Proving the ground-state spin of a seven-site cluster with 10 bonds as a site energy varies

The seven sites have one orbital each, and the 10 bonds are 1–2–3–4–5–6, 1–4, 1–6, 2–4, 2–5 and 4–7. The Hamiltonian is H = −t Σ hᵢⱼ + U Σ nᵢ↑nᵢ↓, where hᵢⱼ = Σσ (c†ᵢσ cⱼσ + h.c.) hops along a bond. Here t = 1 and U = 6, so energies are in units of t.

Let H(λ) be this Hamiltonian with the energy of site 3 raised by λ. E(S) is the finite model's lowest energy with six electrons and total spin S. Which spin is lowest at each point of 0.5 ≤ λ ≤ 3?

Lower bounds are rounded down, intervals where the spin is proved are rounded inwards, and those that contain a crossing outwards. Percentages come from the printed intervals.

Values on a grid prove nothing in between, but each E is a minimum of functions linear in λ, and so is concave. It therefore lies above the chord through any two lower bounds, between their points, and below the straight line ⟨H(λ)⟩ of any one trial state, whose slope is that state's occupation of the shifted sites. The lower bounds below come from verified Cholesky factorizations (the numbers of multiplets are 490 for S = 0 and 588 for S = 1; 1.4 s in all), and the lines from the lowest state at each point, rounded upwards.

λ | E(0) ≥ | line above E(0) | E(1) ≥ | line above E(1) | other spins ≥
0.5 | −4.7071 | −5.0976 + 0.7813λ | −4.7287 | −5.1254 + 0.7937λ | −4.2772
1 | −4.3395 | −5.0243 + 0.6849λ | −4.3531 | −5.0584 + 0.7054λ | −3.8325
1.205 | −4.2038 | −4.9733 + 0.6387λ | −4.2127 | −5.012 + 0.6634λ | −3.6591
1.4 | −4.0838 | −4.9123 + 0.5919λ | −4.0875 | −4.9566 + 0.6209λ | −3.5004
1.5 | −4.0258 | −4.8763 + 0.5671λ | −4.0265 | −4.924 + 0.5984λ | −3.4218
1.6 | −3.9704 | −4.8374 + 0.542λ | −3.9678 | −4.8886 + 0.5756λ | −3.3452
1.795 | −3.8695 | −4.7535 + 0.4926λ | −3.8600 | −4.8124 + 0.5307λ | −3.2024
2 | −3.7738 | −4.6563 + 0.4413λ | −3.7560 | −4.7234 + 0.4838λ | −3.0627
2.4 | −3.6163 | −4.4524 + 0.3485λ | −3.5801 | −4.5332 + 0.3972λ | −2.8246
3 | −3.4421 | −4.1583 + 0.2388λ | −3.3757 | −4.2431 + 0.2892λ | −2.5586

The lines above E(0) from λ = 2.4 and 3 meet at λ ≈ 2.681, at a height of −3.5181. The nearest rival chord, under E(1), is at −3.4844 there and clears both ends too, so S = 0 on that whole interval. Between λ = 1 and 0.5, the chord under E(0) minus the line −5.0584 + 0.7054λ above E(1) goes from 0.0135 to −0.0014, which gives S = 1 from 1 down to 0.547. Between λ = 1.795 and 1.6, the chord under E(1) minus the line −4.7535 + 0.4926λ above E(0) goes from 0.009283 to −0.00246, which gives S = 0 from 1.795 down to 1.641. The points were chosen one at a time, each near the middle of a stretch that was still open, skipping any where the two lowest E(S) nearly tie numerically at both ends. Using every interval's chords and the lines from its two ends, they decide this much:

point added | proved | share of the range left open
0.5 and 3 | S = 1 on (0.5, 0.57); S = 0 on (2.79, 3) | 89%
2 | S = 1 on (0.5, 0.62); S = 0 on (1.92, 2.29) and (2.54, 3) | 62%
1 | S = 1 on (0.5, 1.09); S = 0 on (1.89, 2.29) and (2.54, 3) | 42%
1.5 | S = 1 on (0.5, 1.17) and (1.48, 1.5); S = 0 on (1.83, 2.29) and (2.54, 3) | 36%
1.6 | S = 1 on (0.5, 1.17) and (1.48, 1.51); S = 0 on (1.55, 1.79), (1.8, 2.29) and (2.54, 3) | 24%
1.4 | S = 1 on (0.5, 1.2) and (1.21, 1.51); S = 0 on (1.55, 1.79), (1.8, 2.29) and (2.54, 3) | 12%
2.4 | S = 1 on (0.5, 1.204) and (1.208, 1.513); S = 0 on (1.543, 1.792) and (1.8, 3) | 1.7%
1.795 | S = 1 on (0.5, 1.204) and (1.208, 1.513); S = 0 on (1.543, 3) | 1.4%
1.205 | S = 1 on (0.5, 1.513); S = 0 on (1.543, 3) | 1.2%

The triplet and the singlet cross somewhere in 1.513 ≤ λ ≤ 1.543. At λ = 1.5 their lines' slopes are 0.5984 and 0.5671, so raising λ favours the singlet.